A triangle in the magnetic field B = 12

The vertices are (0, 0), (3, 2) and (1, 2). Bound the lowest eigenvalue λ₁ of the continuum (−i∇ − A)², with curl A = B and hard walls.

Bounds, including that on |A|, are rounded outwards (lower ones down, upper ones up). Percentages come from the printed bounds.

The flux is 12×2/2π = 3.82 quanta. Take A = B(0.3x − 0.6y + 0.5, 0.4x − 0.3y − 0.1).

corner | A/B | squared
(0, 0) | (0.5, −0.1) | 0.26
(3, 2) | (0.2, 0.5) | 0.29
(1, 2) | (−0.4, −0.3) | 0.25

So |A| ≤ 0.539B, and by the triangle inequality no √λₙ moves faster than 0.539 per unit of B. If the bound so carried for level n exceeds Ritz value n − 1, Lehmann–Goerisch restores tight lower bounds below n. Each step thus spends at least one level. At B = 0, where Lehmann–Goerisch starts the chain from Liu's bound on a higher level, 15.023 ≤ λ₁ ≤ 15.024. Each row carries one bound to the next field, checks it against the Ritz value below it, and encloses λ₁ there.

at the old B | new B | carried bound | Ritz | λ₁
λ₂₅ ≥ 209.4 | 0.1 | (√209.4 − 0.0539)² ≥ 207.8 | λ₂₄ ≤ 199.5 | 15.02 to 15.03
λ₂₄ ≥ 195.0 | 0.2 | (√195.0 − 0.0539)² ≥ 193.4 | λ₂₃ ≤ 188.0 | 15.02 to 15.03
λ₂₁ ≥ 179.2 | 0.3 | (√179.2 − 0.0539)² ≥ 177.7 | λ₂₀ ≤ 171.4 | 15.02 to 15.03
λ₂₀ ≥ 168.2 | 0.4 | (√168.2 − 0.0539)² ≥ 166.8 | λ₁₉ ≤ 162.3 | 15.02 to 15.03
λ₁₉ ≥ 158.8 | 0.5 | (√158.8 − 0.0539)² ≥ 157.4 | λ₁₈ ≤ 154.3 | 15.02 to 15.03
λ₁₇ ≥ 148.1 | 1 | (√148.1 − 0.2695)² ≥ 141.6 | λ₁₆ ≤ 138.6 | 15.04 to 15.05
λ₁₅ ≥ 136.5 | 1.6 | (√136.5 − 0.3234)² ≥ 129.0 | λ₁₄ ≤ 126.2 | 15.07 to 15.08
λ₁₄ ≥ 125.2 | 2.1 | (√125.2 − 0.2695)² ≥ 119.2 | λ₁₃ ≤ 117.3 | 15.11 to 15.12
λ₁₃ ≥ 116.1 | 2.7 | (√116.1 − 0.3234)² ≥ 109.2 | λ₁₂ ≤ 107.4 | 15.17 to 15.18
λ₁₂ ≥ 106.8 | 2.8 | (√106.8 − 0.0539)² ≥ 105.6 | λ₁₁ ≤ 103.9 | 15.18 to 15.19
λ₁₁ ≥ 103.4 | 3.4 | (√103.4 − 0.3234)² ≥ 96.92 | λ₁₀ ≤ 96.02 | 15.26 to 15.27
λ₁₀ ≥ 95.19 | 4.2 | (√95.19 − 0.4312)² ≥ 86.96 | λ₉ ≤ 86.30 | 15.39 to 15.40
λ₉ ≥ 85.79 | 4.9 | (√85.79 − 0.3773)² ≥ 78.94 | λ₈ ≤ 78.41 | 15.52 to 15.53
λ₈ ≥ 78.04 | 5.4 | (√78.04 − 0.2695)² ≥ 73.35 | λ₇ ≤ 72.13 | 15.63 to 15.64
λ₇ ≥ 72.05 | 6.6 | (√72.05 − 0.6468)² ≥ 61.48 | λ₆ ≤ 61.16 | 15.92 to 15.93
λ₆ ≥ 60.97 | 7.4 | (√60.97 − 0.4312)² ≥ 54.42 | λ₅ ≤ 53.48 | 16.15 to 16.16
λ₅ ≥ 53.43 | 8.2 | (√53.43 − 0.4312)² ≥ 47.31 | λ₄ ≤ 46.69 | 16.41 to 16.42
λ₄ ≥ 46.63 | 9.7 | (√46.63 − 0.8085)² ≥ 36.24 | λ₃ ≤ 35.60 | 16.95 to 16.96
λ₃ ≥ 35.57 | 11.2 | (√35.57 − 0.8085)² ≥ 26.57 | λ₂ ≤ 26.17 | 17.58 to 17.59
λ₂ ≥ 26.15 | 12 | (√26.15 − 0.4312)² ≥ 21.92 | λ₁ ≤ 17.96 | 17.9554 to 17.9560

After 20 steps with 526 quintic functions (5.3 s), 17.9554 ≤ λ₁ ≤ 17.9560, a width of 0.020% of the magnetic shift, which is about 17.9560 − 15.023 = 2.933. The Landau bound λ₁ ≥ B reaches 67% of λ₁, and the diamagnetic bound, which is the field-free 15.023, reaches 84%. Uncertified, the field-free state has the position covariance C ≈ [0.0688, 0.0264; 0.0264, 0.0485], so its shift B² det C/tr C ≈ 3.24 in the best linear gauge is 1.10 times the true one.